⁷⁰Ni in the p3/2–f5/2–p1/2–g9/2 shell model with pairing and quadrupole forces, spin 4

⁷⁰Ni is modelled as 14 neutrons outside an inert ⁵⁶Ni core, in the finite basis of the orbits 1p3/2, 0f5/2, 1p1/2 and 0g9/2 at ε = 0, 0.8, 1.1 and 3.5 MeV. They interact only through pairing of time-reversed states, with G = 0.3 MeV (so that a J = 0 pair in one orbit gains (j + ½)G), and the force −0.05 MeV·(r₁r₂/b²)² P₂(cos θ₁₂) between distinct nucleons, for oscillator orbitals of length b. Bound E, the lowest of the 2,750 levels with spin I = 4 and either parity.

Bounds are rounded outwards (lower ones down, upper ones up). Gaps come from the printed numbers, and each set of other percentages is rounded to sum to 100%, counting any unlisted rest.

Some diagonal elements of the interaction V, in MeV:
f5/2–f5/2, J = 0, 2, 4: −1.13, −0.02, 0.12
f5/2–p1/2, J = 2, 3: −0.03, 0.14
f5/2–g9/2, J = 2…7: −0.24, −0.08, 0.06, 0.15, 0.11, −0.13
p1/2–p1/2, J = 0: −0.30
p1/2–g9/2, J = 4, 5: 0, 0
g9/2–g9/2, J = 0, 2, 4, 6, 8: −1.87, −0.24, −0.01, 0.18, 0.07
Between J = 0 pairs in p3/2, f5/2, p1/2, g9/2, V ≈ [−0.80, −0.78, −0.71, −0.95; −0.78, −1.13, −0.76, −1.16; −0.71, −0.76, −0.30, −0.67; −0.95, −1.16, −0.67, −1.87].

Average over all determinants of (p3/2)⁴ (f5/2)⁶ (p1/2)² (g9/2)². Pair counts times means of the unrounded V are 6·(−0.0325) for p3/2–p3/2, 24·0.0100 for p3/2–f5/2, 8·0.1013 for p3/2–p1/2, 15·(−0.0137) for f5/2–f5/2, 12·0.0700 for f5/2–p1/2, 1·(−0.3000) for p1/2–p1/2 and 1·0.0074 for g9/2–g9/2, with a mean of 0 for the other 24 pairs. With Σε = 14, this centroid, taken without regard to spin, is 15.20.

H is the sum over 91 pairs of V + (ε₁ + ε₂)/13, whose lowest eigenvalues are at least −3.473 (J = 0⁺), −0.271 (J = 2⁺), −0.154 (J = 0⁺), −0.089 (J = 1⁺), −0.041 (J = 0⁺), −0.023 (J = 2⁺), −0.007 (J = 4⁺) and 0.063 (J = 3⁻). So E ≥ 91·(−3.473) ≥ −316.05. By Yang's bound one pair state holds at most 14·10/(2·22) = 35/11 pairs, so filling the multiplets gives E ≥ (35/11)·(−3.473) + (175/11)·(−0.271) + (35/11)·(−0.154) + (105/11)·(−0.089) + (35/11)·(−0.041) + (175/11)·(−0.023) + (315/11)·(−0.007) + (126/11)·0.063 ≥ −16.68.

Minimizing ⟨H⟩ over two-body density matrices that obey necessary conditions gives a lower bound. Coupled to good angular momentum, the matrix has 65 entries, with ⟨I²⟩ = 20 (which fixes the spin only on average). D, Q and G require ⟨O†O⟩ ≥ 0 for O = aa, a†a† and a†a, and T1 and T2 require ⟨O†O + OO†⟩ ≥ 0 for a†a†a† and a†a†a, in blocks labelled by the rank and parity of O. Where a row's optimum clearly violates a block not yet imposed, one is named.
conditions | blocks, largest size | E ≥ | gap | violated eigenvalue | time
D | 13, 6 | −180.21 | 5205% | G(1⁺): −15 | 30 ms
DQ | 26, 6 | −36.74 | 1369% | G(1⁺): −3.2 | 40 ms
DG | 29, 9 | 10.44 | 107% | Q(0⁺): −0.39 | 70 ms
DQG | 42, 9 | 11.42 | 81% | T2(3/2⁺): −0.14 | 90 ms
+T1 | 63, 16 | 11.50 | 79% | T2(3/2⁺): −0.099 | 0.2 s
+T2 | 88, 50 | 12.00 | 66% | – | 1 s
From above, diagonalization in the better parity sector (9,253 states, 1 s) gives 14.45. So 12.00 ≤ E ≤ 14.45 MeV, with the lower bound from the +T2 row, whose own certificate isn't printed. Gaps to that upper bound are shares of 3.74 MeV, the depth of V's lowest eigenvalue.

In the trial state, the DQG certificate's squares make up its gap of 3.03 MeV (G 87%, Q 11%, D 2%). Of its 16 G blocks, these matter most. Listed, from unrounded values, are the lowest eigenvalue at the DQ optimum, the MeV lost if the block is dropped, its squares' value in the trial state, and the main transitions in its leading square.
block | eigenvalue | loss | value | transitions
(1⁺) | −3.22 | 0.71 | 0.005 | 46% f5/2→p3/2, 27% p3/2→f5/2, 11% p3/2→p3/2
(3⁺) | −2.11 | 0.49 | 0.77 | 34% p1/2→f5/2, 22% f5/2→f5/2, 17% f5/2→p3/2
(4⁻) | −1.33 | 0.20 | 0.30 | 40% g9/2→p1/2, 34% g9/2→f5/2, 18% g9/2→p3/2
(3⁻) | −1.01 | 0.17 | 0.21 | 80% g9/2→p3/2, 16% g9/2→f5/2
(2⁻) | −0.88 | 0.14 | 0.13 | 94% g9/2→f5/2, 6% f5/2→g9/2
(5⁻) | −1.33 | 0.071 | 0.13 | 43% g9/2→p1/2, 28% g9/2→f5/2, 21% g9/2→p3/2
(5⁺) | −1.42 | 0.036 | 1.05 | 99% g9/2→g9/2
(2⁺) | −2.42 | 0.025 | <0.001 | 32% p1/2→p3/2, 21% f5/2→p3/2, 20% p1/2→f5/2

The orbits' occupations (uncertified), and the number of pairs in the fullest J = 0 state:
optimum | p3/2 | f5/2 | p1/2 | g9/2 | pairs
DQ | 2.77 | 4.58 | 0.93 | 5.73 | 17.69
DQG | 3.71 | 5.29 | 1.50 | 3.50 | 2.29
+T1 | 3.71 | 5.31 | 1.52 | 3.47 | 2.32
+T2 | 3.76 | 5.39 | 1.69 | 3.16 | 2.05
diagonalization | 3.89 | 5.71 | 1.79 | 2.61 | 1.32

The lowest level of each of these spins, with the same H, has these two lower bounds and upper bound:
I | DQG | +T2 | E ≤
0 | 11.11 | 11.51 | 11.57
2 | 11.20 | 11.63 | 14.12
4 | 11.42 | 12.00 | 14.45
6 | 11.78 | 12.63 | 14.55
8 | 12.38 | 13.52 | 14.49
10 | 13.14 | 14.76 | 17.03
Above the I = 0 level, I = 2 lies at 0.06 to 2.61, I = 4 lies at 0.43 to 2.94 and I = 8 lies at 1.95 to 2.98 MeV, and I = 6 and 10 lie above it too. A mixture of the I = 0 and 8 trial states has the same ⟨I²⟩ as I = 4 and an energy of at most 12.39, so no further positivity condition could lift that spin's bound above that energy.